Grand potential of free fermions on the Shastry–Sutherland lattice with two types of bond at T = 1

The infinite Shastry–Sutherland lattice has sites A, B, C and D in each cell (r₁,r₂). With a bare letter meaning cell 0, the bonds of type 1 are the translates of A–B, A–B(−1,0), A–C, A–C(0,−1), B–D, B–D(0,−1), C–D and C–D(−1,0); those of type 2 are the translates of A–D(−1,−1) and B–C. Spinless fermions hop with the one-particle matrix h, whose elements are −3 on type 1 and −1 on type 2, with site energies 1 on A and −1 on B, C, D measured from the chemical potential. With Boltzmann's constant 1, bound W = −1/4 − T ln 2 − Ω, where Ω is the grand potential per site.

Bounds are rounded outwards (lower ones down, upper ones up), and the gaps between them come from the printed numbers.

Over h's eigenvalues ε, Ω = ⟨ε⟩/2 − T⟨ln 2cosh(ε/2T)⟩. So W is the mean of g(x) = ln cosh((1/2)√x) over the spectrum of x = h². As a sum of T ln(1 + x/ν²) over Matsubara frequencies ν, g has derivatives of alternating sign. The largest absolute row sum of h is 14, so x ≤ 196.

Summing the squares in a row of hᵏ gives the diagonal of h²ᵏ.
At A, h²: 4×3² + 2×1² = 38; h⁴: 38² + 4×18² + 4×9² + 8×3² = 3136; h⁶: 4×255² + 92² + 4×87² + 4×81² + 2×54² + 36² + 4×27² + 8×18² + 16² + 4×9² = 338300.
At B and C, h²: 4×3² + 2×1² = 38; h⁴: 38² + 20² + 3×18² + 6×9² + 6×3² = 3356; h⁶: 267² + 261² + 2×255² + 130² + 112² + 93² + 3×87² + 4×81² + 2×72² + 3×54² + 2×36² + 4×27² + 4×18² + 4×9² = 382748.
At D, h²: 4×3² + 2×1² = 38; h⁴: 38² + 4×18² + 8×9² + 4×3² = 3424; h⁶: 2×267² + 2×261² + 164² + 2×93² + 92² + 2×87² + 4×81² + 6×54² + 36² + 4×27² + 4×18² + 4×9² = 396188.

For k = 0, 1, …, the moments mₖ = ⟨xᵏ⟩ begin 1, 38, 3318, 374996, 48528180, 6833573768, 1017776888184. The means of (196 − x)xᵏ begin 158, 4130, 275332, 24971036, 2677949512, 321603570344.

A Gauss, Radau or Lobatto rule replaces the spectrum by a few weighted nodes with the same moments up to order K, fixing none, one or both ends of x's range as nodes. The others are the roots of a polynomial that is orthogonal under the weight which vanishes at those ends. The rule integrates a Hermite interpolant of g, whose remainder has one sign, so rules with a node at 0 give lower bounds and the others upper bounds.
K = 1: Lobatto gives (79/98) g(0) + (19/98) g(196), so W ≥ 1.222.
   Gauss gives g(38), so W ≤ 2.392.
K = 2: Radau gives (937/1659) g(0) + (722/1659) g(1659/19), so W ≥ 1.731.
   Radau gives 0.9302 g(2065/79) + 0.06983 g(196) ≈ 1.7387 + 0.4404, so W ≤ 2.180.
K = 3: Lobatto gives 0.4900 g(0) + 0.47900 g(66.666) + 0.03095 g(196) ≈ 0 + 1.6236 + 0.1952, so W ≥ 1.818.
   Gauss, from the roots of 937x² − 124456x + 1620362, gives 0.77435 g(14.631) + 0.22565 g(118.19) ≈ 0.9609 + 1.0702, so W ≤ 2.032.
K = 4: Radau, from the roots of x² − 185.093x + 6293.19, gives 0.4096 g(0) + 0.4698 g(44.88) + 0.12064 g(140.21) ≈ 0 + 1.2486 + 0.6306, so W ≥ 1.879.
   Radau, from the roots of x² − 106.19185x + 1033.1667, gives 0.698786 g(10.8347) + 0.284264 g(95.3571) + 0.01695 g(196) ≈ 0.69122 + 1.19091 + 0.10690, so W ≤ 1.990.

Gaps are relative to the last row's midpoint, W ≈ 1.93, and some odd K are skipped.
K | W ≥ | W ≤ | gap/W
5 | 1.899 | 1.959 | 3.1%
6 | 1.917 | 1.950 | 1.7%
7 | 1.922 | 1.941 | 0.98%
8 | 1.927 | 1.938 | 0.57%
10 | 1.9308 | 1.9343 | 0.18%
12 | 1.9319 | 1.9331 | 0.062%
14 | 1.93230 | 1.93271 | 0.021%
16 | 1.93243 | 1.93258 | 0.0078%
18 | 1.932478 | 1.932529 | 0.0026%
20 | 1.932494 | 1.932513 | 0.00098%
These rules and 20 exact moments took 0.2 s. The high-temperature series begins 19/4 − 553/32 + 93749/720 − 4583217/3584 ≈ −1161, with growing terms. At K = 8, knowing only x ≤ 392 gives W ≤ 1.940, and having no ceiling W ≤ 1.941, which multiply the gap by 1.2 and 1.3.

Now reverse the hopping's sign on the B–D(0,−1) and C–D(−1,0) bonds.
At A, h²: 4×3² + 2×1² = 38; h⁴: 38² + 2×18² + 4×9² + 8×3² = 2488; h⁶: 2×201² + 2×195² + 2×56² + 36² + 10×27² + 2×21² + 2×18² + 4×9² = 173564.
At B and C, h²: 4×3² + 2×1² = 38; h⁴: 38² + 20² + 18² + 5×9² + 7×3² = 2636; h⁶: 213² + 2×201² + 195² + 112² + 94² + 33² + 9×27² + 2×21² + 7×18² + 4×9² = 196700.
At D, h²: 4×3² + 2×1² = 38; h⁴: 38² + 2×18² + 6×9² + 6×3² = 2632; h⁶: 2×213² + 2×201² + 92² + 56² + 5×36² + 2×33² + 8×27² + 2×21² + 2×18² + 4×9² = 199484.
The moments become 1, 38, 2598, 191612, 14602644, 1140541688, …, first differing at m₂. With the same K for both models, it takes K = 5 to prove that this lowers Ω, by W ≥ 1.975 against the old bound, W ≤ 1.959.